The magnetization curve of a spin-½ Heisenberg strip with four sites, one square and two pentagons per cell

Each cell n ∈ ℤ has spins aₙ, bₙ, cₙ and dₙ of length ½ (ħ = 1), and

H = H₀ − h Sᶻ_total, with H₀ = Σₙ [aₙ·bₙ + aₙ·dₙ + bₙ·cₙ + bₙ·aₙ₊₁ + cₙ·dₙ + dₙ·bₙ₊₁].

Bound M, the ground state's Sᶻ per cell, for h ≥ 0.

Bounds on energies, M and h are rounded outwards (lower ones down, upper ones up). Widths come from the printed bounds.

Let e(h) be the ground-state energy per cell. At h = 2.25, the translates of

K = 0.2 a₁·b₁ + 0.8 a₂·b₂ + a₁·d₁ + b₁·c₁ + b₁·a₂ + c₁·d₁ + d₁·b₂ − 0.8 aᶻ₁ − 1.45 aᶻ₂ − 1.4 bᶻ₁ − 0.85 bᶻ₂ − 2.25 cᶻ₁ − 2.25 dᶻ₁

add up to H. The lowest sectors of K begin at −3.122 for total Sᶻ = 0 (20 states), −3.5236 for 1 (15), −3.5238 for 2 (6) and −3 for 3 (1). So e(2.25) ≥ −3.524.

Below, L ≤ e comes in the same way from clusters of up to ten spins, with the best added operator that cancels between translates. These are separate certificates, which are not printed, and L(2.25) = −3.425 improves on the bound from K. A matrix-product state with ⟨H₀⟩ ≤ ε and magnetization m (both rounded safely) gives e ≤ U = ε − hm, rounded up. Reversing all spins shows that M ≥ 0 for h > 0. A ground state at h is a trial state at h′, so (h′ − h)M ≤ U(h) − L(h′), and the best h′ on each side gives the last column. A cluster certificate proves M = 2 for h > 2.961.

h | ε | m | U | L | proved M
0 | −2.1057 | 0 | −2.1057 | −2.12 | within ±0.061
0.25 | −2.1057 | 0 | −2.1057 | −2.122 | 0 to 0.13
0.5 | −2.1057 | 0 | −2.1057 | −2.136 | 0 to 0.38
0.75 | −1.8897 | 0.3333 | −2.1396 | −2.199 | 0.03 to 0.64
1 | −1.7457 | 0.5 | −2.2457 | −2.306 | 0.21 to 0.84
1.25 | −1.3218 | 0.8673 | −2.4059 | −2.455 | 0.41 to 1.02
1.5 | −1.1522 | 1 | −2.6522 | −2.67 | 0.78 to 1.04
1.75 | −1.1522 | 1 | −2.9022 | −2.919 | 0.92 to 1.05
2 | −1.1522 | 1 | −3.1522 | −3.171 | 0.96 to 1.10
2.25 | −1.1522 | 1 | −3.4022 | −3.425 | 0.97 to 1.33
2.5 | −0.1824 | 1.4041 | −3.6926 | −3.733 | 1.07 to 1.58
2.75 | 0.0598 | 1.5 | −4.0652 | −4.087 | 1.32 to 1.74
3 | 1.5 | 2 | −4.5 | −4.5 | 2

The trial energy −2.1057 exceeds L(0.5) by at most 0.0303, so M ≤ 0.0303/(0.5 − h) below 0.5. For 0 < h ≤ 0.375, this keeps M within 0 to 0.25. The trial state at h = 0 has, averaged over n, ⟨aₙ·bₙ⟩ = −0.435, ⟨aₙ·dₙ⟩ = −0.495, ⟨bₙ·cₙ⟩ = −0.496, ⟨bₙ·aₙ₊₁⟩ = −0.117, ⟨cₙ·dₙ⟩ = −0.447 and ⟨dₙ·bₙ₊₁⟩ = −0.115.

The trial energy −1.1522 − h exceeds L(1.5) by at most 0.0178 and L(2.25) by at most 0.0228, so 1 − 0.0178/(h − 1.5) ≤ M ≤ 1 + 0.0228/(2.25 − h) in between. For 1.6875 ≤ h ≤ 2.0625, this keeps M within 0.90 to 1.13, where 1 is 1/2 of saturation. The trial state at h = 1.5 has, averaged over n, ⟨aᶻₙ⟩ = 0.412, ⟨bᶻₙ⟩ = −0.164, ⟨cᶻₙ⟩ = 0.426, ⟨dᶻₙ⟩ = 0.327, ⟨aₙ·bₙ⟩ = −0.248, ⟨aₙ·dₙ⟩ = 0.076, ⟨bₙ·cₙ⟩ = −0.325, ⟨bₙ·aₙ₊₁⟩ = −0.256, ⟨cₙ·dₙ⟩ = 0.088 and ⟨dₙ·bₙ₊₁⟩ = −0.486.

At h = 2, the rows 1.5 and 2.25 give (−2.67 + 3.1522)/0.5 ≤ M ≤ (−3.1522 + 3.425)/0.25. That interval depends on the cluster (a run of sites in the order a₁, b₁, c₁, d₁, a₂, …) as follows.

best of up to three clusters of each length, by the sum of both L | L(1.5) | L(2.25) | M(2) | width, as a part of saturation | time
d₁…a₃ | −2.857 | −3.559 | 0.59 to 1.63 | 52% | 0.1 s
a₁…c₂ | −2.837 | −3.501 | 0.63 to 1.40 | 39% | 0.2 s
b₁…a₃ | −2.753 | −3.497 | 0.79 to 1.38 | 30% | 0.4 s
b₁…b₃ | −2.706 | −3.425 | 0.89 to 1.10 | 11% | 1 s
first table (up to 10 spins) | −2.67 | −3.425 | 0.96 to 1.10 | 7.0% | 8 s

The rounded table can't prove an exactly flat plateau, but it limits how wide one can be. A state of magnetization M has ⟨H₀⟩ ≥ L + hM for every row of the first table. To be a ground state it must lie at or below every trial energy, which is possible only between the fields listed here for chosen values of M.

M | ⟨H₀⟩ ≥ | lowest h | highest h
0 | −2.12 | 0 | (−1.8897 + 2.12)/0.3333 ≤ 0.70
1 | −1.169 | (−1.169 + 1.7457)/(1 − 0.5) ≥ 1.15 | (−0.1824 + 1.169)/(1.4041 − 1) ≤ 2.45